⁹⁶Pd in the f5/2–p3/2–p1/2–g9/2 shell model with a surface delta force, spin 0

⁹⁶Pd is modelled as 18 protons outside an inert ⁷⁸Ni core, in the finite basis of the orbits 0f5/2, 1p3/2, 1p1/2 and 0g9/2 at ε = 0, 1.1, 2.5 and 4 MeV. They interact only through the surface delta force −4πA δ(Ω₁₂), with all radial integrals set to 1 and A = 0.3 MeV. Bound E, the lowest of the 28 levels with spin I = 0 and either parity.

Bounds are rounded outwards (lower ones down, upper ones up). Gaps come from the printed numbers, and each set of other percentages is rounded to sum to 100%, counting any unlisted rest.

Some diagonal elements of the interaction V, in MeV:
p3/2–p3/2, J = 0, 2: −0.60, −0.12
p3/2–p1/2, J = 1, 2: 0, −0.24
p3/2–g9/2, J = 3…6: −0.57, 0, −0.18, 0
p1/2–p1/2, J = 0: −0.30
p1/2–g9/2, J = 4, 5: 0, −0.27
g9/2–g9/2, J = 0, 2, 4, 6, 8: −1.50, −0.36, −0.19, −0.11, −0.06
Between J = 0 pairs in f5/2, p3/2, p1/2, g9/2, V ≈ [−0.90, −0.73, −0.52, −1.16; −0.73, −0.60, −0.42, −0.95; −0.52, −0.42, −0.30, −0.67; −1.16, −0.95, −0.67, −1.50].

Average over all determinants of (f5/2)⁶ (p3/2)⁴ (p1/2)² (g9/2)⁶. Pair counts times means of the unrounded V are 15·(−0.180) for f5/2–f5/2, 24·(−0.150) for f5/2–p3/2, 12·(−0.150) for f5/2–p1/2, 36·(−0.150) for f5/2–g9/2, 6·(−0.200) for p3/2–p3/2, 8·(−0.150) for p3/2–p1/2, 24·(−0.150) for p3/2–g9/2, 1·(−0.300) for p1/2–p1/2, 12·(−0.150) for p1/2–g9/2 and 15·(−0.167) for g9/2–g9/2. With Σε = 33.4, this centroid, taken without regard to spin, is 9.30.

H is the sum over 153 pairs of V + (ε₁ + ε₂)/17, whose lowest eigenvalues are at least −3.049 (J = 0⁺), −1.198 (J = 2⁺), −0.484 (J = 4⁺), −0.358 (J = 3⁻), −0.310 (J = 5⁻), −0.206 (J = 7⁻), 0.013 (J = 4⁺), 0.026 (J = 2⁺) and 0.064 (J = 1⁺). So E ≥ 153·(−3.049) ≥ −466.50. By Yang's bound one pair state holds at most 18·6/(2·22) = 27/11 pairs, so filling the multiplets gives E ≥ (27/11)·(−3.049) + (135/11)·(−1.198) + (243/11)·(−0.484) + (189/11)·(−0.358) + 27·(−0.310) + (405/11)·(−0.206) + (243/11)·0.013 + (135/11)·0.026 + (9/11)·0.064 ≥ −54.33.

Minimizing ⟨H⟩ over two-body density matrices that obey necessary conditions gives a lower bound. Coupled to good angular momentum, the matrix has 65 entries, with ⟨I²⟩ = 0. D, Q and G require ⟨O†O⟩ ≥ 0 for O = aa, a†a† and a†a, and T1 and T2 require ⟨O†O + OO†⟩ ≥ 0 for a†a†a† and a†a†a, in blocks labelled by the rank and parity of O. Where a row's optimum clearly violates a block not yet imposed, one is named.
conditions | blocks, largest size | E ≥ | gap | violated eigenvalue | time
D | 13, 6 | −270.9893 | 9883% | G(1⁺): −17 | 20 ms
DQ | 26, 6 | 0.9277 | 198% | G(3⁺): −0.37 | 40 ms
DG | 29, 9 | 6.0239 | 17% | Q(0⁺): −0.14 | 90 ms
DQG | 42, 9 | 6.4578 | 1.2% | T2(3/2⁺): −0.056 | 0.1 s
+T1 | 63, 16 | 6.4578 | 1.2% | T2(3/2⁺): −0.056 | 0.3 s
+T2 | 88, 50 | 6.4884 | 0.14% | – | 1 s
From above, seniority 0 (9 states, 6 ms) gives 6.5023 and diagonalization in the better parity sector (365 states, 0.1 s) gives 6.4923. So 6.4884 ≤ E ≤ 6.4923 MeV, with the lower bound from the +T2 row, whose own certificate isn't printed. Gaps to that upper bound are shares of 2.8077 MeV, the trial state's gain below the centroid.

In the trial state, the DQG certificate's squares make up its gap of 0.0345 MeV (Q 74%, G 26%). Of its 16 G blocks, these matter most. Listed, from unrounded values, are the lowest eigenvalue at the DQ optimum, the MeV lost if the block is dropped, its squares' value in the trial state, and the main transitions in its leading square (where that is well determined).
block | eigenvalue | loss | value | transitions
(1⁺) | −0.36 | 0.089 | 0.001 | –
(3⁺) | −0.37 | 0.034 | 0.002 | 36% f5/2→f5/2, 29% p1/2→f5/2, 16% p3/2→f5/2
(3⁻) | −0.17 | 0.016 | 0.001 | 63% g9/2→p3/2, 32% g9/2→f5/2
(2⁻) | −0.12 | 0.015 | <0.001 | 96% g9/2→f5/2
(5⁻) | −0.26 | 0.011 | 0.001 | 48% g9/2→f5/2, 30% g9/2→p1/2, 15% g9/2→p3/2
(4⁻) | −0.26 | 0.0080 | 0.001 | 49% g9/2→p1/2, 21% g9/2→f5/2, 21% g9/2→p3/2

The orbits' occupations (uncertified), and the number of pairs in the fullest J = 0 state:
optimum | f5/2 | p3/2 | p1/2 | g9/2 | pairs
DQ | 5.67 | 3.64 | 1.64 | 7.05 | 4.42
DQG | 5.92 | 3.91 | 1.88 | 6.29 | 2.00
+T1 | 5.92 | 3.91 | 1.88 | 6.29 | 2.00
+T2 | 5.92 | 3.91 | 1.88 | 6.29 | 2.00
seniority 0 | 5.92 | 3.91 | 1.88 | 6.29 | 2.00
diagonalization | 5.92 | 3.91 | 1.88 | 6.29 | 2.00

With ⟨H⟩ ≤ 6.5 added, the last rung proves that the lowest state has, on average, 5.88 to 5.95 nucleons in f5/2, 3.87 to 3.94 in p3/2, 1.83 to 1.93 in p1/2 and 6.22 to 6.37 in g9/2. So p1/2 holds at least 0.07 fewer than the 2 of simple filling.